Lower bounds from smaller clusters, for charges (−1, +3, −1, −1) of masses (1.5, 1, 1, 1) in a plane

Four point charges move in a continuous plane, with H = Σ pᵢ²/2mᵢ + Σᵢ<ⱼ qᵢqⱼ/rᵢⱼ and ħ = 1. Particles 1 to 4 have charges −1, +3, −1, −1 and masses 1.5, 1, 1, 1. E is the bottom of the spectrum, at zero total momentum, with identical particles symmetric in space. Labels such as 12 name groups of particles. Bound E by splitting H.

Bounds are rounded outwards (lower ones down, upper ones up), with each ν in the sums over pairs rounded down. Gaps, and percentages of them, come from the printed numbers.

If H is split into pieces, E is at least the sum of their ground energies. An attraction −g/r with kinetic energy νk²/2, where the momentum k is conjugate to the separation, has the ground energy −2g²/ν. An isolated pair has ν = 1/mᵢ + 1/mⱼ:
attracting pairs | g | ν | energy alone
12 | 3 | 5/3 | −10.8
23, 24 | 3 | 2 | −9

Drop the repulsions (13, 14, 34) and divide each particle's kinetic energy equally among its attractions. Rounded down, the pairs get ν₁₂ = 1; ν₂₃ = ν₂₄ = 4/3, so E ≥ −2[9/1 + 2 × 9/(4/3)] = −45.000. Better, particle 2 gives 0.56 to 12, 0.22 to 23 and 0.22 to 24. Then ν₁₂ = 1.226; ν₂₃ = ν₂₄ = 1.22, and E ≥ −2[9/1.226 + 2 × 9/1.22] ≥ −44.191.

At zero total momentum p₁ can be eliminated, and any combination Σcₙpₙ with cⱼ − cᵢ = 1 (and c₁ = 0) is conjugate to the separation of i and j. A semidefinite program picks
k₁₂ = p₂ + 0.67p₃ + 0.67p₄, ν₁₂ = 1.465
k₂₃ = −0.24p₂ + 0.76p₃, ν₂₃ = 1.731
k₂₄ = −0.24p₂ + 0.76p₄, ν₂₄ = 1.731
To three decimals, Σνk² is 1.664p₂² + 1.657p₃² + 1.657p₄² + 1.332p₂·p₃ + 1.332p₂·p₄ + 1.315p₃·p₄, and twice the kinetic energy is 1.667p₂² + 1.667p₃² + 1.667p₄² + 1.333p₂·p₃ + 1.333p₂·p₄ + 1.333p₃·p₄. Unrounded, the latter minus the former is positive semidefinite. So E ≥ −2[9/1.465 + 2 × 9/1.731] ≥ −33.084.

A triple can also keep part of a repulsion. Each takes a positive part of the kinetic form, which fixes its three ν (rounded here, with their shares of the isolated values; the rest of each is spent in triples that lack that pair). Its energy is at least inf (hφ)/φ for its Hamiltonian h and any φ > 0 (Barta). Here log φ is a polynomial of 255 terms in compactified distances, and Bernstein expansions verify the infimum. With optimized shares:
123 (and likewise 124): potential −1.5/r₁₂ − 1.65/r₂₃ + 1/r₁₃, with ν₁₂ = 0.8160 (49%), ν₂₃ = 1.0672 (53%), ν₁₃ = 0.6294 (38%). Its pair 12 alone would have −5.515, and the triple is above −7.5895.
234: potential −1.35/r₂₃ − 1.35/r₂₄ + 1/r₃₄, with ν₂₃ = 0.8690 (43%), ν₂₄ = 0.8690 (43%), ν₃₄ = 0.6470 (32%). Its pair 23 alone would have −4.194, and the triple is above −5.5503.
So E ≥ −2 × 7.5895 − 5.5503 ≥ −20.730.

From above, 200 correlated Gaussians give E ≤ −19.999, in ball arithmetic. Relative to that energy:
pieces | E ≥ | gap | seconds
pairs, equal shares | −45.000 | 125% | –
pairs, tuned shares | −44.191 | 121% | –
pairs, mixed momenta | −33.084 | 65% | 0.03
triples | −20.730 | 3.7% | 170
Thus −20.730 ≤ E ≤ −19.999, from the row for triples. Triples close 94% of the gap that pairs leave.

The rest is uncertified. The triples' own trial energies add up to −20.560, so up to about 23% of their gap comes from bounding them, and the rest from the splitting. With the repulsions dropped, the best triples would give about −32.4. In the Gaussian state the repulsion is 6.56 (13, 14) and 2.78 (34), or 71% of the pairs' gap of 13.085. Each triple's mean in that state exceeds its bound. The last column is the loss, relative to |E|, of the best splitting without that triple and its copies.
triple | mean | excess, over all copies | loss without it
123 (×2) | −7.3434 | 0.4922 | 40%
234 | −5.3123 | 0.2380 | 16%

The relaxations' optimal ⟨1/r⟩, beside the Gaussian state's:
pairs | coupling | pairs' optimum | triples' optimum | Gaussians
12 | −3 | 8.19 | 6.6 | 6.54
13, 14 | +1 | dropped | 3.1 | 3.28
23, 24 | −3 | 6.93 | 5.0 | 4.95
34 | +1 | dropped | 2.5 | 2.78